Local energies for the spin-1 XXZ model on a graph of five sites and seven bonds

The bonds ⟨ij⟩ are 1–2, 1–3, 1–4, 2–3, 2–4, 3–4, 4–5. H = Σ J [Δ SᵢᶻSⱼᶻ − SᵢˣSⱼˣ − SᵢʸSⱼʸ], in the sector whose total Sᶻ is N below its maximum. Enclose the lowest eigenvalue E₀ for
  (a) N = 3; J = 2; Δ = 1
  (b) N = 3; J = 2; Δ = −2

Bounds are rounded outwards (lower ones down, upper ones up). Percentages come from the rounded numbers as printed.

(a) Label each site by its number m of steps down from Sᶻ = 1, and write each coefficient as ψ times the root of the product of the binomial coefficients C(2, m). No off-diagonal element is positive, so by Perron–Frobenius some ground state is nonnegative and has every symmetry. Up to the site permutations (1 2 3) and (1 2), the amplitudes (with their weights) are ψ₁ on 21000 (12), ψ₂ on 20010 (6), ψ₃ on 20001 (6), ψ₄ on 11100 (8), ψ₅ on 11010 (24), ψ₆ on 11001 (24), ψ₇ on 10020 (6), ψ₈ on 10011 (24), ψ₉ on 10002 (6), ψ₁₀ on 00021 (2), ψ₁₁ on 00012 (2). The weight w counts the configurations that share an amplitude, times that product. H is symmetric for the squared norm Σ wψ², and ⟨H⟩ = Σ wψ(Hψ)/Σ wψ². On the amplitudes, H acts as
  (Hψ)₁ = −4ψ₁ − 2ψ₂ − 4ψ₄ − 4ψ₅
  (Hψ)₂ = −4ψ₁ − 2ψ₂ − 2ψ₃ − 8ψ₅ − 2ψ₇
  (Hψ)₃ = −2ψ₂ − 8ψ₆ − 4ψ₈
  (Hψ)₄ = −6ψ₁ + 2ψ₄ − 6ψ₅
  (Hψ)₅ = −2ψ₁ − 2ψ₂ − 2ψ₄ − 4ψ₅ − 2ψ₆ − 2ψ₇
  (Hψ)₆ = −2ψ₃ − 2ψ₅ − 2ψ₆ − 4ψ₈
  (Hψ)₇ = −2ψ₂ − 8ψ₅ − 8ψ₇ − 4ψ₈
  (Hψ)₈ = −ψ₃ − 4ψ₆ − ψ₇ − 2ψ₈ − ψ₉ − ψ₁₀
  (Hψ)₉ = −4ψ₈ − 2ψ₁₁
  (Hψ)₁₀ = −12ψ₈ − 2ψ₁₁
  (Hψ)₁₁ = −6ψ₉ − 2ψ₁₀ + 6ψ₁₁
The row sums are −14, −18, −14, −10, −14, −10, −22, −10, −6, −14, −2, so E₀ ≥ −22 (Gershgorin).

For any positive ψ, the lowest level is a weighted average of the entry-by-entry ratios Hψ/ψ, as the overlap of ψ with that nonnegative ground state shows. So the least ratio is a lower bound (Barta), while ⟨H⟩ is an upper bound. ψ = (2, 3, 2, 2, 2, 1, 4, 1, 1, 1, 1) gives Hψ = (−30, −42, −18, −20, −32, −14, −58, −14, −6, −14, −2), with ratios −15, −14, −9, −10, −16, −14, −14.5, −14, −6, −14, −2. The least gives E₀ ≥ −16, and ⟨H⟩ = (−720 − 756 − 216 − 320 − 1536 − 336 − 1392 − 336 − 36 − 28 − 4)/(48 + 54 + 24 + 32 + 96 + 24 + 96 + 24 + 6 + 2 + 2) = −710/51 ≤ −13.9215.

ψ = (9, 14, 6, 7, 10, 4, 19, 4, 2, 4, 1) gives Hψ = (−132, −194, −76, −100, −146, −56, −276, −55, −18, −50, −14), with ratios of about −14.67, −13.86, −12.67, −14.29, −14.6, −14, −14.53, −13.75, −9, −12.5, −14. The least gives E₀ ≥ −44/3 ≥ −14.6667, and ⟨H⟩ = (−14256 − 16296 − 2736 − 5600 − 35040 − 5376 − 31464 − 5280 − 216 − 400 − 28)/(972 + 1176 + 216 + 392 + 2400 + 384 + 2166 + 384 + 24 + 32 + 2) ≤ −14.3215.

Hence −14.6667 ≤ E₀ ≤ −14.3215, a gap of 3.3% of the trial energy's depth below the best unsymmetrized configuration (at −4). Numerically (uncertified) E₀ ≈ −14.3519, so the lower bound has 91% of the slack.

(b) Now
  (Hψ)₁ = −4ψ₁ − 2ψ₂ − 4ψ₄ − 4ψ₅
  (Hψ)₂ = −4ψ₁ + 4ψ₂ − 2ψ₃ − 8ψ₅ − 2ψ₇
  (Hψ)₃ = −2ψ₂ − 8ψ₆ − 4ψ₈
  (Hψ)₄ = −6ψ₁ − 4ψ₄ − 6ψ₅
  (Hψ)₅ = −2ψ₁ − 2ψ₂ − 2ψ₄ − 4ψ₅ − 2ψ₆ − 2ψ₇
  (Hψ)₆ = −2ψ₃ − 2ψ₅ − 8ψ₆ − 4ψ₈
  (Hψ)₇ = −2ψ₂ − 8ψ₅ + 4ψ₇ − 4ψ₈
  (Hψ)₈ = −ψ₃ − 4ψ₆ − ψ₇ − 8ψ₈ − ψ₉ − ψ₁₀
  (Hψ)₉ = −4ψ₈ − 12ψ₉ − 2ψ₁₁
  (Hψ)₁₀ = −12ψ₈ − 2ψ₁₁
  (Hψ)₁₁ = −6ψ₉ − 2ψ₁₀ − 12ψ₁₁
The row sums are −14, −12, −14, −16, −14, −16, −10, −16, −18, −14, −20, so E₀ ≥ −20.

ψ = (1, 1, 2, 1, 1, 2, 1, 2, 4, 3, 6) gives Hψ = (−14, −14, −26, −16, −16, −30, −14, −34, −68, −36, −102), with ratios −14, −14, −13, −16, −16, −15, −14, −17, −17, −12, −17. The least gives E₀ ≥ −17, and ⟨H⟩ = (−168 − 84 − 312 − 128 − 384 − 1440 − 84 − 1632 − 1632 − 216 − 1224)/(12 + 6 + 24 + 8 + 24 + 96 + 6 + 96 + 96 + 18 + 72) = −3652/229 ≤ −15.9475.

ψ = (2, 2, 4, 2, 2, 4, 2, 5, 13, 7, 20) gives Hψ = (−28, −28, −56, −32, −32, −64, −32, −82, −216, −100, −332), with ratios of about −14, −14, −14, −16, −16, −16, −16, −16.4, −16.62, −14.29, −16.6. The least gives E₀ ≥ −216/13 ≥ −16.6154, and ⟨H⟩ = (−672 − 336 − 1344 − 512 − 1536 − 6144 − 384 − 9840 − 16848 − 1400 − 13280)/(48 + 24 + 96 + 32 + 96 + 384 + 24 + 600 + 1014 + 98 + 800) = −2179/134 ≤ −16.2611.

Hence −16.6154 ≤ E₀ ≤ −16.2611, a gap of 8.3% of the trial energy's depth below the best unsymmetrized configuration (at −12). Numerically E₀ ≈ −16.3542, so the lower bound has 74% of the slack.